A quantum Hall bilayer at total filling 2/3 of a Landau level that is 75% n = 1 and 25% n = 0, with Yukawa repulsion

Spin-polarized electrons, half in each of two infinite planes, are confined to a Landau level that is 75% n = 1 and 25% n = 0, at total filling ν = 2/3, with no tunnelling. Lengths are in magnetic lengths ℓ, and energies in e²/ℓ. The pair potential is v(r) = exp(−r)/r, with transform v̂(k) = 2π/√(k² + 1). The level's form factor is F = 1 − (3/8)x, with x = k². Between the layers it is v_o = v(√(r² + d²)), for separations d = 0.5, 1.5 and 5. We bound ε, the least interaction energy per particle less the uniform mean field, in this projected model.

Bounds are rounded outwards: lower ones and their terms down, and upper ones (the trial states' energies) up. Gaps and percentages come from the printed numbers.

A particle has on average aₘ ≥ 0 partners of relative angular momentum m in its own layer, and bₘ ≥ 0 in the other. The guiding centres Rⱼ have three nonnegative structure factors s = ⟨|Σⱼσⱼ exp(ik·Rⱼ)|²⟩/N, averaged over angles. In s₊, σ = 1 and the mean density's peak is removed; in s₋, σ = ±1 by layer; and in sₓ, σ flips the layer. With [f] = ∫s f exp(−x/2) dx, x = k² and Laguerre's Lₘ(x),

aₘ = 2/3 − 2(−1)ᵐ + ([Lₘ]₊ + [Lₘ]₋)/2, bₘ = 2/3 + ([Lₘ]₊ − [Lₘ]₋)/2, [Lₘ]ₓ = (−1)ᵐ(2 − bₘ).

The last relation holds because swapping a pair's labels is, by the statistics, swapping its positions. Likewise aₘ = 0 for even m. With U_± = F²(v̂ ± v̂_o)/(8π), ε = ε₀ + ([U₊]₊ + [U₋]₋)/2, where ε₀ = −½∫(U₊ + U₋) exp(−x/2) dx = −0.18567, rounded down. Since s ≥ 0, any W ≤ U has [W] ≤ [U], and any Y ≥ 0 has [Y] ≥ 0. A certificate is a W whose moment the constraints bound from below. Interval arithmetic proves each inequality for all x > 0.

d = 0.5.
W₊ = 0.0484L₀ + 0.0173L₁ + 0.02695L₂ + 0.00205L₃ = 0.0947 − 0.07735x + 0.0331x²/2 − 0.00205x³/6 ≤ U₊
W₋ = 0.0442L₀ + 0.0173L₁ + 0.02115L₂ + 0.00195L₃ = 0.0846 − 0.06545x + 0.027x²/2 − 0.00195x³/6 ≤ U₋
Y = 0.0001L₀ ≥ 0

x | 0.5 | 1 | 2.3 | 2.8 | 4 | 7.6 | 10 | 15.8
U₊ | 0.2078 | 0.1031 | 0.0037 | 0.0004 | 0.0371 | 0.3591 | 0.6786 | 1.670
W₊ | 0.0601 | 0.0336 | 0.0002 | 0.0004 | 0.0282 | 0.3128 | 0.6345 | 1.656
U₋ | 0.0617 | 0.0350 | 0.0016 | 0.0002 | 0.0188 | 0.2244 | 0.4615 | 1.289
W₋ | 0.0552 | 0.0323 | 0.0015 | 0.00005 | 0.0180 | 0.2243 | 0.4551 | 1.139
Y | 0.0001 | 0.0001 | 0.0001 | 0.0001 | 0.0001 | 0.0001 | 0.0001 | 0.0001

So [W₊]₊ + [W₋]₋ − [Y]ₓ = 0.204 − 0.1894ν + 0.0043b₀ + 0.0346a₁ + 0.0058b₂ + 0.004a₃ + 0.0001b₃, and ε ≥ −0.18567 + 0.03886 = −0.14681.

d = 1.5.
W₊ = 0.06055L₀ + 0.0242L₁ + 0.02825L₂ + 0.0032L₃ = 0.1162 − 0.0903x + 0.03785x²/2 − 0.0032x³/6 ≤ U₊
W₋ = 0.06035L₀ + 0.0242L₁ + 0.02795L₂ + 0.0032L₃ = 0.1157 − 0.0897x + 0.03755x²/2 − 0.0032x³/6 ≤ U₋
Y = 0.0001L₀ ≥ 0

x | 0.5 | 1 | 2.5 | 2.6 | 4 | 9.3 | 9.9 | 15
U₊ | 0.1562 | 0.0773 | 0.0006 | 0.0001 | 0.0289 | 0.4859 | 0.5611 | 1.340
W₊ | 0.0757 | 0.0443 | 0.0004 | −0.00002 | 0.0237 | 0.4842 | 0.5596 | 1.220
U₋ | 0.1133 | 0.0608 | 0.0005 | 0.0001 | 0.0270 | 0.4781 | 0.5532 | 1.334
W₋ | 0.0755 | 0.0442 | 0.0005 | 0.00003 | 0.0232 | 0.4763 | 0.5503 | 1.195
Y | 0.0001 | 0.0001 | 0.0001 | 0.0001 | 0.0001 | 0.0001 | 0.0001 | 0.0001

So [W₊]₊ + [W₋]₋ − [Y]ₓ = 0.2444 − 0.2324ν + 0.0003b₀ + 0.0484a₁ + 0.0003b₂ + 0.0064a₃, and ε ≥ −0.18567 + 0.04473 = −0.14094.

d = 5.
W₊ = 0.0615L₀ + 0.025L₁ + 0.0285L₂ + 0.0035L₃ = 0.1185 − 0.0925x + 0.039x²/2 − 0.0035x³/6 ≤ U₊
W₋ = W₊ ≤ U₋

x | 0.5 | 1 | 2.5 | 3.4 | 7 | 9.4 | 9.5 | 15
U₊ | 0.1350 | 0.0691 | 0.0005 | 0.0090 | 0.2334 | 0.4942 | 0.5066 | 1.337
W₊ | 0.0771 | 0.0449 | 0.00001 | 0.0065 | 0.2264 | 0.4875 | 0.4995 | 1.150
U₋ | 0.1345 | 0.0690 | 0.0005 | 0.0090 | 0.2334 | 0.4942 | 0.5066 | 1.337

So [W₊]₊ + [W₋]₋ = 0.246 − 0.237ν + 0.05a₁ + 0.007a₃, and ε ≥ −0.18567 + 0.04400 = −0.14167.

Upper bounds come from Hartree–Fock states. In a coherent one every electron is in the layers' even superposition, and in a staggered one each layer has its own shifted copy of the pattern. Three crystals that converged poorly are left out.

State | d = 0.5 | d = 1.5 | d = 5
coherent uniform occupation | −0.0905 | −0.0697 | −0.0620
coherent stripes | −0.1082 (period 4.3) | −0.0828 (period 4.3) | −0.0729 (period 4.2)
coherent triangular Wigner crystal | −0.1125 (of holes) | −0.0861 (of holes) | −0.0757 (of holes)
coherent triangular crystal of 2-particle bubbles | −0.1041 (of holes) | −0.0798 (of holes) | −0.0700 (of holes)
staggered stripes | −0.1060 (period 4.7) | −0.1053 (period 4.3) | −0.1052 (period 4.2)
staggered triangular Wigner crystal | −0.1163 | −0.1164 | −0.1164
staggered square Wigner crystal | −0.1149 | −0.1146 | −0.1145
staggered square crystal of 2-particle bubbles | −0.1063 | −0.0953 | –
coherent triangular crystal of 3-particle bubbles | – | −0.0722 (of holes) | –

Optimized lower bounds follow, first from the pair constraints up to a given m, and last with one group of them left out.

Constraints | d = 0.5 | d = 1.5 | d = 5 | Time
s ≥ 0 alone | −0.1857 | −0.1857 | −0.1857 | –
m ≤ 1 | −0.1857 | −0.1857 | −0.1857 | 0.05 s
m ≤ 3 | −0.1466 | −0.1407 | −0.1405 | 0.09 s
m ≤ 5 | −0.1458 | −0.1407 | −0.1405 | 0.1 s
m ≤ 7 | −0.1450 | −0.1406 | −0.1405 | 0.2 s
m ≤ 11 | −0.1448 | −0.1393 | −0.1390 | 0.4 s
m ≤ 15 | −0.1448 | −0.1388 | −0.1384 | 0.5 s
m ≤ 19 | −0.1447 | −0.1387 | −0.1383 | 0.5 s
m ≤ 19 without the statistics' zeros | −0.1459 | −0.1403 | −0.1400 | –
m ≤ 18 without aₘ ≥ 0 | −0.1532 | −0.1485 | −0.1481 | –
m ≤ 19 without bₘ ≥ 0 | −0.1483 | −0.1389 | −0.1383 | –
m ≤ 19 without sₓ ≥ 0 | −0.1447 | −0.1387 | −0.1383 | –

With gaps relative to the best trial energy:
At d = 0.5, −0.1447 ≤ ε ≤ −0.1163 (24%).
At d = 1.5, −0.1387 ≤ ε ≤ −0.1164 (19%).
At d = 5, −0.1383 ≤ ε ≤ −0.1164 (19%).

The first amplitudes at the relaxations' optima are uncertified, and 0 means under 0.0005.

m | 0 | 1 | 2 | 3 | 4 | 5 | 6 | 7
pseudopotential Vₘ in a layer | 0.221 | 0.111 | 0.0978 | 0.0320 | 0.0152 | 0.00826 | 0.00485 | 0.00301
d = 0.5, Vₘ across | 0.122 | 0.0700 | 0.0510 | 0.0256 | 0.0134 | 0.00758 | 0.00454 | 0.00285
d = 0.5, aₘ | 0 | 0 | 0 | 0.40 | 0 | 4.97 | 0 | 0.78
d = 0.5, bₘ | 0 | 1.89 | 0 | 1.70 | 0.59 | 0 | 0 | 0
d = 1.5, Vₘ across | 0.0381 | 0.0249 | 0.0170 | 0.0109 | 0.00688 | 0.00440 | 0.00287 | 0.00192
d = 1.5, aₘ | 0 | 0 | 0 | 0.38 | 0 | 4.95 | 0 | 0.88
d = 1.5, bₘ | 0.01 | 2.02 | 0 | 1.26 | 0.70 | 0 | 0 | 0
d = 5, Vₘ across | 0.000744 | 0.000574 | 0.000444 | 0.000344 | 0.000267 | 0.000208 | 0.000162 | 0.000127
d = 5, aₘ | 0 | 0 | 0 | 0.38 | 0 | 4.96 | 0 | 0.88
d = 5, bₘ | 0 | 1.90 | 0.55 | 0.94 | 0.14 | 0 | 0.26 | 0.96